Bazley's bounds for two particles on a sphere, with inverse-quartic repulsion

Two spin-½ fermions on the surface of a sphere in ℝ³ have H = −½(∇₁² + ∇₂²) + V, with V = 20/r⁴ along the chord r, for unit radius. E is the lowest level of symmetry ¹D°, whose states are functions of r times (x₁y₂ − x₂y₁)(z₁ − z₂) + (x₁z₂ − x₂z₁)(y₁ − y₂).

Bounds are rounded outwards (lower ones down, upper ones up); a tiny safety margin can shift even round values. Gaps come from the printed numbers.

Write the state as f(r) times the free state with orbital momenta 1 and 2. On f, H = 4 + K + V, and means ⟨…⟩ have the weight r⁵(4 − r²) on [0, 2]. Here Krᵏ = ¼k(k + 8) rᵏ − k(k + 4) rᵏ⁻², so Kr² = −12 + 5r². ⟨Krᵏ⟩ = 0 gives ⟨r⁻⁴⟩ = 3/8, ⟨r⁻²⟩ = 1/2, ⟨r²⟩ = 12/5, ⟨r⁴⟩ = 32/5, ⟨r⁶⟩ = 128/7 and ⟨r⁸⟩ = 384/7.

K has eigenfunctions f₀ = 1 and f₁ = 1 − (5/12)r², at 0 and 5, and ⟨f₁²⟩ = ⟨1 − (5/6)r² + (25/144)r⁴⟩ = 1 − 2 + 10/9 = 1/9. If P projects on the first n, Schwarz's inequality gives Bazley's V ≥ P(PV⁻¹P)⁻¹P. K plus this smaller operator is an n × n matrix with all other levels untouched, so its levels are lower bounds. V⁻¹ = r⁴/20 needs
⟨f₀|r⁴|f₀⟩ = ⟨r⁴⟩ = 32/5
⟨f₀|r⁴|f₁⟩ = ⟨r⁴ − (5/12)r⁶⟩ = 32/5 − 160/21 = −128/105
⟨f₁|r⁴|f₁⟩ = ⟨r⁴ − (5/6)r⁶ + (25/144)r⁸⟩ = 32/5 − 320/21 + 200/21 = 24/35.
Normalized, V⁻¹ ≈ [[0.3200, −0.1829], [−0.1829, 0.3086]], which is inverted before rounding.
n = 1 gives the level 20/(32/5) ≈ 3.125 < 5, so E − 4 ≥ 3.125.
For n = 2, inverting and adding K gives [[4.725, 2.800], [2.800, 9.900]], with lowest eigenvalue 7.3125 − √(2.5875² + 2.800²) ≈ 3.500 < 12, so E − 4 ≥ 3.499.

From above, ⟨1/r⁴ − (5/12)/r²⟩ = 3/8 − 5/24 = 1/6 and ⟨1/r⁴ − (5/6)/r² + 25/144⟩ = 3/8 − 5/12 + 25/144 = 19/144 give the Ritz matrix [[7.500, 10.000], [10.000, 28.750]], with lowest eigenvalue 18.125 − √(10.625² + 10.000²) ≈ 3.534. Here are the bounds on E − 4, with gaps relative to V's shift of this level, about 3.50.
n | lower | upper | gap
1 | 3.125 | 7.501 | 125%
2 | 3.499 | 3.535 | 1.0%
4 | 3.5024 | 3.5070 | 0.13%
8 | 3.504247 | 3.504264 | 0.00049%
16 | 3.504249527 | 3.504249546 | 5.4×10⁻⁷%
32 | 3.50424952964 | 3.50424952965 | 2.9×10⁻¹⁰%
Altogether 7.50424952964 ≤ E ≤ 7.50424952965.